Building a superpotential for the Hellmann pseudopotential in two dimensions, one function at a time

In the continuum in two dimensions, H = −½∇² + V(r) in atomic units, with V(r) = −1/r + 20e^(−2r)/r. Bound the lowest level E with m = 0 and with |m| = 1 by factorizing H. Errors are relative to the binding energy.

Bounds are rounded outwards (lower ones down, upper ones up). Errors come from the printed numbers, unless stated otherwise.

For m = 0 and any φ(r), let A = d/dr − 1/(2r) + φ. On reduced radial functions H = ½A†A + L, where L = V + ½(φ′ + φ/r − φ²), so E ≥ inf L (Barta), as A†A ≥ 0. If the solution of Au = 0 has a finite norm and energy, it gives the upper bound ⟨L⟩. Maximizing inf L is a convex problem. Of 26 candidate terms, each step adds the one that does best and can be rounded and proved in interval arithmetic, with near ties going to the shorter formula. A few of the others, picked by rank, are compared with it, using unrounded and uncertified optima. The tables give each step's bounds, L at a few radii, and the time to round and prove the lower bound. Errors are measured from the middle of the node count's interval.

1. Alone, r/√(25 + r²) leaves an error of 64%. Using r e^(−0.0025r²) instead would make it about the same, and using r e^(−0.05r) instead would make it about the same. With φ = 0.7r/√(25 + r²), L = −1/r + 0.7/√(25 + r²) − 0.245r²/(25 + r²) − 0.35r²/(25 + r²)^(3/2) + 20e^(−2r)/r ≥ −0.284, tightest at r ≈ 2.6. Here u = √r exp(−0.7√(25 + r²)).
2. Adding e^(−r) removes 92% of the error. That gain would be 63% as large with r e^(−0.25r²), 33% with r/(1 + r²) and 19% with 1/√r. With φ = 0.46r/√(25 + r²) − 4.5e^(−r), L = −1/r + 0.46/√(25 + r²) − 0.1058r²/(25 + r²) − 0.23r²/(25 + r²)^(3/2) − 2.25e^(−r)/r + 2.25e^(−r) + 2.07r e^(−r)/√(25 + r²) + 20e^(−2r)/r − 10.125e^(−2r) ≥ −0.1826, tightest at r ≈ 4.7. Here u = √r exp(−0.46√(25 + r²) − 4.5e^(−r)).
3. Adding r e^(−0.25r²) removes 42% of the error. That gain would be 41% as large with r e^(−0.05r), 8.8% with e^(−0.2r) and 5.8% with a constant. With φ = 0.46r/√(25 + r²) − 5.8e^(−r) + 0.17r e^(−0.25r²), φ′ = 11.5/(25 + r²)^(3/2) + 5.8e^(−r) + 0.085(2 − r²)e^(−0.25r²) and L ≥ −0.1788, tightest at r ≈ 4.0.
4. Adding r/(25 + r²) removes 48% of the error. That gain would be 99% as large with r e^(−0.04r²). With φ = 0.589r/√(25 + r²) − 5.5e^(−r) + 0.14r e^(−0.25r²) − 0.87r/(25 + r²), φ′ = 14.725/(25 + r²)^(3/2) + 5.5e^(−r) + 0.07(2 − r²)e^(−0.25r²) + 0.87(5 + r)(r − 5)/(25 + r²)² and L ≥ −0.1763, tightest at r ≈ 3.5, 5.9 and 31.

A validated node count gives −0.173609 < E < −0.173608.
step | lower | error | upper | error | L(1) | L(2.7) | L(4.2) | L(6.3) | L(10) | time
1 | −0.284 | 64% | 1.76 | 1110% | 1.832 | −0.283 | −0.253 | −0.249 | −0.258 | 20 ms
2 | −0.1826 | 5.2% | −0.1710 | 1.5% | 0.5702 | −0.1734 | −0.1815 | −0.1776 | −0.1598 | 20 ms
3 | −0.1788 | 3.0% | −0.17315 | 0.26% | 0.0683 | −0.1697 | −0.1787 | −0.1758 | −0.1597 | 40 ms
4 | −0.1763 | 1.6% | −0.17301 | 0.34% | 0.1910 | −0.1732 | −0.1756 | −0.1762 | −0.1741 | 80 ms

Refitting without one term multiplies the final unrounded error by 6.5 (r/√(25 + r²)), 18 (e^(−r)), 3.0 (r e^(−0.25r²)) and 2.0 (r/(25 + r²)). At step 4 the dual optimum (uncertified), the lowest-energy distribution that these terms can't rule out, puts probabilities 0.0793, 0.5182, 0.3860 and 0.0165 at r ≈ 1.68, 3.46, 5.84 and 32.5. Its ⟨r⟩ ≈ 4.72 and ⟨V⟩ ≈ −0.228 compare with the true 4.51 and −0.227.

For |m| = 1, L = V + ½(φ′ + 3φ/r − φ²).

1. Alone, r e^(−0.01r²) leaves an error of 22%. Using r e^(−0.1r) instead would make it 1.1 times as large, and using r/√(4 + r²) instead would make it 1.2 times as large. With φ = 0.12r e^(−0.01r²), L = −1/r + 0.24e^(−0.01r²) − 0.0012r²e^(−0.01r²) − 0.0072r²e^(−0.02r²) + 20e^(−2r)/r ≥ −0.168, tightest at r ≈ 2.6 and 7.9.
2. Adding e^(−r) removes 20% of the error. That gain would be 91% as large with r e^(−r²). With φ = 0.116r e^(−0.01r²) − e^(−r), L = −1/r + 0.232e^(−0.01r²) − 0.00116r²e^(−0.01r²) − 0.006728r²e^(−0.02r²) − 1.5e^(−r)/r + 0.5e^(−r) + 0.116r e^(−r(1 + 0.01r)) + 20e^(−2r)/r − 0.5e^(−2r) ≥ −0.162, tightest at r ≈ 2.4 and 7.9.
3. Adding r e^(−r) removes 88% of the error. That gain would be 89% as large with r/√(4 + r²). With φ = 0.0966r e^(−0.01r²) − 4.7e^(−r) + 1.2r e^(−r), φ′ = 0.001932(50 − r²)e^(−0.01r²) + 4.7e^(−r) + 1.2(1 − r)e^(−r) and L ≥ −0.1412, tightest at r ≈ 3.6 and 7.0.

A validated node count gives −0.13826 < E < −0.13825.
step | lower | error | upper | error | L(2) | L(3.2) | L(4.9) | L(7.3) | L(10) | time
1 | −0.168 | 22% | u ∉ L² | – | −0.117 | −0.157 | −0.145 | −0.166 | −0.153 | 20 ms
2 | −0.162 | 17% | u ∉ L² | – | −0.136 | −0.145 | −0.138 | −0.160 | −0.148 | 30 ms
3 | −0.1412 | 2.1% | u ∉ L² | – | −0.1394 | −0.1409 | −0.1400 | −0.1410 | −0.1278 | 40 ms

At step 3 the dual optimum (uncertified), the lowest-energy distribution that these terms can't rule out, puts probabilities 0.044, 0.451 and 0.505 at r ≈ 1.74, 3.57 and 6.97. Its ⟨r⟩ ≈ 5.21 and ⟨V⟩ ≈ −0.206 compare with the true 5.20 and −0.209.